Building a superpotential for a sum of two powers in two dimensions, one function at a time

In the continuum in two dimensions, H = −∇² + V(r) (ħ = 1, mass ½), with V(r) = r² − 15/√r. Bound the lowest level E with m = 0 and with |m| = 2 by factorizing H. Errors are relative to the kinetic energy.

Bounds are rounded outwards (lower ones down, upper ones up). Errors come from the printed numbers, unless stated otherwise.

For m = 0 and any φ(r), let A = d/dr − 1/(2r) + φ. On reduced radial functions H = A†A + L, where L = V + φ′ + φ/r − φ², so E ≥ inf L (Barta), as A†A ≥ 0. If the solution of Au = 0 has a finite norm and energy, it gives the upper bound ⟨L⟩. Maximizing inf L is a convex problem. Of 34 candidate terms, each step adds the one that does best and can be rounded and proved in interval arithmetic, with near ties going to the shorter formula. A few of the others, picked by rank, are compared with it, using unrounded and uncertified optima. The tables give each step's bounds, L at a few radii, and the time to round and prove the lower bound. Errors are measured from the middle of the node count's interval.

1. Alone, √(1 + r) leaves an error of 34%. Using a constant instead would make it 1.4 times as large, and using 1/(1 + r) instead would make it 2.4 times as large. With φ = 2.7√(1 + r), L = −15/√r − 7.29 − 7.29r + r² + 2.7√(1 + r)/r + 1.35/√(1 + r) ≥ −26.54, tightest at r ≈ 0.15 and 3.2. Here u = √r exp(−1.8(1 + r)^(3/2)).
2. Adding e^(−10r) removes 80% of the error. That gain would be 96% as large with r/√(0.04 + r²), 1.6% with 1/r and under 1% with √(0.1 + r). With φ = 2.59√(1 + r) − 1.34e^(−10r), L = −15/√r − 6.7081 − 6.7081r + r² + 2.59√(1 + r)/r + 1.295/√(1 + r) + 6.9412√(1 + r)e^(−10r) − 1.34e^(−10r)/r + 13.4e^(−10r) − 1.7956e^(−20r) ≥ −24.31, tightest at r ≈ 0.046 and 0.23. Here u = √r exp(−259(1 + r)^(3/2)/150 − 0.134e^(−10r)).
3. Adding r e^(−r²) removes 47% of the error. That gain would be 67% as large with r e^(−r), 5.2% with √(0.5 + r) and under 1% with 1/√r. With φ = 2.5√(1 + r) − 1.2e^(−10r) + 0.69r e^(−r²), L = −15/√r − 6.25 − 6.25r + r² + 2.5√(1 + r)/r + 1.25/√(1 + r) − 3.45r√(1 + r)e^(−r²) + 1.38e^(−r²) − 1.38r²e^(−r²) + 6√(1 + r)e^(−10r) − 1.2e^(−10r)/r + 12e^(−10r) − 0.4761r²e^(−2r²) + 1.656r e^(−r(10 + r)) − 1.44e^(−20r) ≥ −24.04, tightest at r ≈ 0.050, 0.31 and 0.78.
4. Adding r e^(−100r²) removes 36% of the error. That gain would be 73% as large with r/(0.01 + r²). With φ = 2.48√(1 + r) − 1.3e^(−10r) + 0.7r e^(−r²) + 0.87r e^(−100r²), φ′ = 1.24/√(1 + r) + 13e^(−10r) + 0.7(1 − 2r²)e^(−r²) + (0.87 − 174r²)e^(−100r²) and L ≥ −23.93, tightest at r ≈ 0.039, 0.15 and 0.33.

A validated node count gives −23.73605 < E < −23.73604, with a kinetic energy near 8.16.
step | lower | error | upper | error | L(0.02) | L(0.12) | L(0.28) | L(0.53) | L(1) | time
1 | −26.54 | 34% | −23.53 | 2.5% | 24.18 | −26.36 | −25.50 | −24.08 | −23.81 | 10 ms
2 | −24.31 | 7.0% | −23.7276 | 0.10% | −20.19 | −24.01 | −24.25 | −23.40 | −22.84 | 30 ms
3 | −24.04 | 3.7% | −23.7280 | 0.099% | −18.93 | −23.71 | −24.03 | −23.99 | −23.94 | 50 ms
4 | −23.93 | 2.4% | −23.7320 | 0.050% | −21.34 | −23.89 | −23.91 | −23.88 | −23.79 | 80 ms

Refitting without one term multiplies the final unrounded error by 39 (√(1 + r)), 6.9 (e^(−10r)), 2.5 (r e^(−r²)) and 1.6 (r e^(−100r²)).

For |m| = 2, L = V + φ′ + 5φ/r − φ².

1. Alone, √(0.2 + r) leaves an error of 2.8%. Using a constant instead would make it 6.9 times as large, and using 1/(5 + r) instead would make it 9.5 times as large. With φ = 1.86√(0.2 + r), L = −15/√r − 0.69192 − 3.4596r + r² + 9.3√(0.2 + r)/r + 0.93/√(0.2 + r) ≥ −7.15, tightest at r ≈ 1.2. Here u = r^(5/2) exp(−1.24(0.2 + r)^(3/2)).
2. Adding r e^(−r) removes 81% of the error. That gain would be 94% as large with r. With φ = 2.07√(0.2 + r) − 0.63r e^(−r), L = −15/√r − 0.85698 − 4.2849r + r² + 10.35√(0.2 + r)/r + 1.035/√(0.2 + r) + 2.6082r√(0.2 + r)e^(−r) − 3.78e^(−r) + 0.63r e^(−r) − 0.3969r²e^(−2r) ≥ −7.032, tightest at r ≈ 1.6. Here u = r^(5/2) exp(−1.38(0.2 + r)^(3/2) − 0.63e^(−r) − 0.63r e^(−r)).
3. Adding e^(−5r) removes 36% of the error. That gain would be 88% as large with r/(1 + r²). With φ = 2.07√(0.2 + r) − 0.643r e^(−r) − 0.5e^(−5r), φ′ = 1.035/√(0.2 + r) + 0.643(r − 1)e^(−r) + 2.5e^(−5r) and L ≥ −7.022, tightest at r ≈ 0.72 and 1.6.

A validated node count gives −7.004453 < E < −7.004452, with a kinetic energy near 5.25.
step | lower | error | upper | error | L(0.4) | L(0.82) | L(1.2) | L(1.7) | L(2) | time
1 | −7.15 | 2.8% | −6.9966 | 0.15% | −6.42 | −7.05 | −7.14 | −6.97 | −6.69 | 10 ms
2 | −7.032 | 0.52% | −7.00390 | 0.011% | −6.601 | −7.028 | −7.019 | −7.030 | −6.983 | 30 ms
3 | −7.022 | 0.33% | −7.00403 | 0.0080% | −6.958 | −7.019 | −7.011 | −7.018 | −6.969 | 50 ms

At step 3 the dual optimum (uncertified), the lowest-energy distribution that these terms can't rule out, puts probabilities 0.0013, 0.3585 and 0.6402 at r ≈ 0.147, 0.733 and 1.56. Its ⟨r⟩ ≈ 1.26 and ⟨V⟩ ≈ −12.3 compare with the true 1.26 and −12.3.

These factorizations alone put the excitation energy between 16.71 and 16.93.